Exactly solvable pieces for the spin-3/2 Heisenberg model on a modulated triangular lattice, J = (3/4, −1, 1, 3/4)

Spins 3/2 sit on an infinite triangular lattice with a periodic pattern of couplings. Its 2D cell has nine sites (A1 to A6, B1, B2, C), and B2(0,1) is B2 shifted by (0,1) cells. Each cell's 27 bonds form four symmetry classes:
class 1, J₁ = 3/4: A1–A4, A2–A5, A3–A6 (making dimers)
class 2, J₂ = −1: A1–B1, A1–B2(0,1), A2–B1, A2–B2, A3–B1, A3–B2(1,0), A4–B1, A4–B2(0,1), A5–B1, A5–B2, A6–B1, A6–B2(1,0) (making a connected net)
class 3, J₃ = 1: A1–A2, A1–A3(−1,1), A2–A6(−1,0), A3–A5, A4–A5(0,1), A4–A6 (making hexagons)
class 4, J₄ = 3/4: A1–C, A2–C, A3–C(1,−1), A4–C(1,0), A5–C(1,−1), A6–C(1,0) (making six-arm stars)
H = Σ J Sᵢ·Sⱼ counts each bond once, with ħ = 1. Bound the ground-state energy per site, e.

Decimal bounds are rounded outwards (lower ones down, upper ones up). Gaps and percentages come from the printed numbers.

Let cₖ be the mean of ⟨S·S⟩ over class k. The classes have 1/3, 4/3, 2/3 and 2/3 bonds per site, so e = (1/4)c₁ − (4/3)c₂ + (2/3)c₃ + (1/2)c₄. An operator inequality on a small piece, averaged over its symmetry copies, constrains c₁, c₂, c₃ and c₄ in any state. Minimizing e under such constraints gives a lower bound. A piece's sites are numbered as listed, and a sum of spins shares its letter with its quantum number.

Single bonds allow −15/4 ≤ c₁, c₂, c₃, c₄ ≤ 9/4, so e ≥ −133/16, with the optimum c = (−15/4, 9/4, −15/4, −15/4).

Stars.
(a) On the three-arm star {A1, A2, C, A3(−1,1)}, K = S₂+S₃+S₄ and T = S₁+K give S₁·K = (1/2)T(T+1) − (1/2)K(K+1) − 15/8, with minimum −33/4 at (K, T) = (9/2, 3) (next −27/4 at (7/2, 2), then −21/4 at (5/2, 1)). Its bonds 1–2, 1–4 (class 3) and 1–3 (class 4) give 2c₃ + c₄ ≥ −33/4, which the last optimum's −45/4 violates.
(b) On the four-arm star {A1, A2, A4, C, A3(−1,1)}, K = S₂+S₃+S₄+S₅ and T = S₁+K give S₁·K = (1/2)T(T+1) − (1/2)K(K+1) − 15/8, with minimum −21/2 at (K, T) = (6, 9/2) (next −9 at (5, 7/2), then −15/2 at (4, 5/2)). Its bonds 1–3 (class 1), 1–2, 1–5 (class 3) and 1–4 (class 4) give c₁ + 2c₃ + c₄ ≥ −21/2, which the last optimum's −15 violates.
(c) On the six-arm star {C, A1, A2, A4(−1,0), A6(−1,0), A3(−1,1), A5(−1,1)}, K = S₂+…+S₇ and T = S₁+K give S₁·K = (1/2)T(T+1) − (1/2)K(K+1) − 15/8, with minimum −15 at (K, T) = (9, 15/2) (next −27/2 at (8, 13/2), then −12 at (7, 11/2)). Its six bonds of class 4 give 6c₄ ≥ −15, which the last optimum's −45/2 violates.
By c₂ ≤ 9/4, (a), (b) and (c), e = (4/3)(−c₂) + (1/12)(2c₃ + c₄) + (1/4)(c₁ + 2c₃ + c₄) + (1/36)(6c₄) ≥ −3 − 11/16 − 21/8 − 5/12 = −323/48, now at c = (−9/4, 9/4, −23/8, −5/2).

Simplices.
(d) On the triangle {A1, A2, C}, T = S₁+S₂+S₃ gives S₁·S₂ + S₁·S₃ + S₂·S₃ = (1/2)T(T+1) − 45/8, with minimum −21/4 at T = 1/2 (next −15/4 at 3/2, then −5/4 at 5/2). Its bonds 1–2 (class 3) and 1–3, 2–3 (class 4) give c₃ + 2c₄ ≥ −21/4, which the last optimum's −63/8 violates.
The new optimum also rests on pieces of an earlier kind.
(e) On the two-arm star {A1, A2, A4}, K = S₂+S₃ and T = S₁+K give S₁·K = (1/2)T(T+1) − (1/2)K(K+1) − 15/8, with minimum −6 at (K, T) = (3, 3/2) (next −9/2 at (2, 1/2), then −7/2 at (3, 5/2)). Its bonds 1–3 (class 1) and 1–2 (class 3) give c₁ + c₃ ≥ −6, which the last optimum's −41/8 satisfies.
(f) The three-arm star {A1, A2, A4, A3(−1,1)} has the levels of (a). Its bonds 1–3 (class 1) and 1–2, 1–4 (class 3) give c₁ + 2c₃ ≥ −33/4, which the last optimum's −8 satisfies.
By c₂ ≤ 9/4, (e), (f) and (d), e = (4/3)(−c₂) + (1/12)(c₁ + c₃) + (1/6)(c₁ + 2c₃) + (1/4)(c₃ + 2c₄) ≥ −3 − 1/2 − 11/8 − 21/16 = −99/16, now at c = (−15/4, 9/4, −9/4, −3/2).

Complete multipartite pieces gain nothing, as c = (−15/4, 9/4, −9/4, −3/2) still satisfies all 4 inequalities kept for these pieces, which aren't listed here.

Pieces with weighted inner bonds.
(g) On the triangle {B1, A1, A2}, K = S₂+S₃ and T = S₁+K give −4S₁·K + 3S₂·S₃ = −2T(T+1) + (7/2)K(K+1) − 15/4, with minimum −57/4 at (K, T) = (1, 5/2) and (2, 7/2) (next −45/4 at (0, 3/2) and (3, 9/2), then −17/4 at (1, 3/2)). Its bonds 1–2, 1–3 (class 2) and 2–3 (class 3), counted with their weights, give −8c₂ + 3c₃ ≥ −57/4, which the last optimum's −99/4 violates.
(h) The triangle {B1, A1, A4} has the levels of (g). Its bonds 2–3 (class 1) and 1–2, 1–3 (class 2), counted with their weights, give 3c₁ − 8c₂ ≥ −57/4, which the last optimum's −117/4 violates.
(i) On the 5-site piece {A1, A4, C, A2, A3(−1,1)}, K = S₄+S₅, L = S₃+K, M = S₂+L and T = S₁+M give 7S₁·M + 3S₃·K = (7/2)T(T+1) − (7/2)M(M+1) + (3/2)L(L+1) − (3/2)K(K+1) − 75/4, with minimum −63 at (K, L, M, T) = (3, 5/2, 4, 5/2) and (3, 7/2, 5, 7/2) (next −60 at (3, 3/2, 3, 3/2) and (3, 9/2, 6, 9/2)). Its bonds 1–2 (class 1), 1–4, 1–5 (class 3) and 1–3, 3–4, 3–5 (class 4), counted with their weights, give 7c₁ + 14c₃ + 13c₄ ≥ −63, which the last optimum's −309/4 violates.
(j) On the three-triangle windmill {C, A1, A3(−1,1), A2, A6(−1,0), A4(−1,0), A5(−1,1)}, K = S₂+S₃, L = S₄+S₅, M = S₆+S₇, N = K+L+M and T = S₁+N give 4S₁·N + 3S₆·S₇ + 3S₄·S₅ + 3S₂·S₃ = 2T(T+1) − 2N(N+1) + (3/2)M(M+1) + (3/2)L(L+1) + (3/2)K(K+1) − 165/4, with minimum −195/4 at (K, L, M, N, T) = (1, 1, 1, 3, 3/2), (1, 1, 2, 4, 5/2), (1, 2, 2, 5, 7/2) and (2, 2, 2, 6, 9/2) (next −183/4), up to swapping like groups of sites. Its bonds 2–3, 4–5, 6–7 (class 3) and 1–2, 1–3, 1–4, 1–5, 1–6, 1–7 (class 4), counted with their weights, give 9c₃ + 24c₄ ≥ −195/4, which the last optimum's −225/4 violates.
By (g), (h), (i) and (j), e = (541/4644)(−8c₂ + 3c₃) + (233/4644)(3c₁ − 8c₂) + (11/774)(7c₁ + 14c₃ + 13c₄) + (61/4644)(9c₃ + 24c₄) ≥ −10279/6192 − 4427/6192 − 77/86 − 3965/6192 = −24215/6192, now at c = (−1171/516, 40/43, −1171/516, −203/172).

Trial states give upper bounds.
Point the spins in a plane, with A1 at 0°, A2 at 120°, A3 at 120°, A4 at 120°, A5 at 0°, A6 at 0°, B1 at 60°, B2 at 60°, C at 240° in every cell. Then c₁ = (9/4)cos 120°, c₂ = (9/4)cos 60°, c₃ = (9/4)cos 120° and c₄ = (9/4)cos 120°, so e ≤ −99/32 = −3.09375.
Put C down and A1, A2, A3, A4, A5, A6, B1 and B2 up in every cell. Then 0 of 3, 0 of 12, 0 of 6 and 6 of 6 bonds are antiparallel, so c = (9/4, 9/4, 9/4, −9/4) and e ≤ −33/16 = −2.0625.
On each antiparallel bond, with i up and j down, now apply exp(−2iθ SˣᵢSʸⱼ), and write s = sin θ, u = cos θ. These gates commute, and a partner of spin S shortens a site's mean spin by u^(2S). Summing 2S over a site's partners gives m = 3 (A1, A2, A3, A4, A5, A6), 0 (B1, B2) and 18 (C). With g = uᵐ⁻¹, a gated bond's ⟨S·S⟩ is multiplied by gᵢgⱼ + s(gᵢ + gⱼ), and any other's by u^(2S) for each partner that its ends don't share:
  c₁ = (9/4)u⁶
  c₂ = (9/4)u³
  c₃ = 9/4
  c₄ = −(9/4)u¹⁹ − (9/4)su² − (9/4)su¹⁷
At s = 0.08, c ≈ (2.20708, 2.22843, 2.25, −2.46615) and e ≤ −2.1525.

Each row keeps the pieces above it, except in the last column. Gaps run from the exact fractions above to the −99/32 of the coplanar state, relative to its magnitude.
pieces added | inequalities kept for these pieces (the strongest for each left side) | e ≥ | gap | e ≥ from these and single bonds
single bonds | 8 | −8.3125 | 169% | −8.3125
stars | 29 | −6.7292 | 118% | −6.7292
simplices | 3 | −6.1875 | 100% | −6.8125
complete multipartite pieces | 4 | −6.1875 | 100% | −7.5625
pieces with weighted inner bonds | 371 | −3.9107 | 26% | −3.9107
The last column also rests on:
  2c₃ + 2c₄ ≥ −12, from equal weights on the square {A1, C, A2, A3(−1,1)} (opposite corners first)
  for simplices, e = (1/4)c₁ + (4/3)(−c₂) + (5/12)c₃ + (1/4)(c₃ + 2c₄) ≥ −15/16 − 3 − 25/16 − 21/16 = −109/16
  for complete multipartite pieces, e = (1/4)c₁ + (4/3)(−c₂) + (1/6)c₃ + (1/4)(2c₃ + 2c₄) ≥ −15/16 − 3 − 5/8 − 3 = −121/16
Of the inequalities kept in all rows together, 396 aren't printed above, as no bound in the table needs them.

So −3.9107 ≤ e ≤ −3.0937. The coplanar state, with c = (−9/8, 9/8, −9/8, −9/8), leaves slack 15/8 in (g), 15/8 in (h), 99/4 in (i) and 93/8 in (j). Multiplied by 541/4644, 233/4644, 11/774 and 61/4644, that is 26.7%, 11.5%, 43.1% and 18.7% of the gap of 10117/12384. With e ≤ −99/32, single bonds and the lettered inequalities force c₁ ≤ 1.292; c₂ ≥ 0.147; c₃ ≤ 1.266; −2.500 ≤ c₄ ≤ 0.855.

Varying J₄ alone also uses:
  3c₃ + 12c₄ ≥ −93/4, from weights 2 (1–2, 1–3, 1–4, 1–5, 1–6, 1–7) and 1 (2–3, 4–5, 6–7) on the three-triangle windmill {C, A1, A3(−1,1), A2, A6(−1,0), A4(−1,0), A5(−1,1)}
The bound is then a broken line:
J₄ | optimal c | e ≥
0 to 65/168 | (−11/4, 3/4, −11/4, −21/52) | −169/48 − (7/26)J₄
65/168 to 5/3 | (−1171/516, 40/43, −1171/516, −203/172) | −20561/6192 − (203/258)J₄
5/3 to 2 | (−3/4, 3/2, −3/4, −7/4) | −43/16 − (7/6)J₄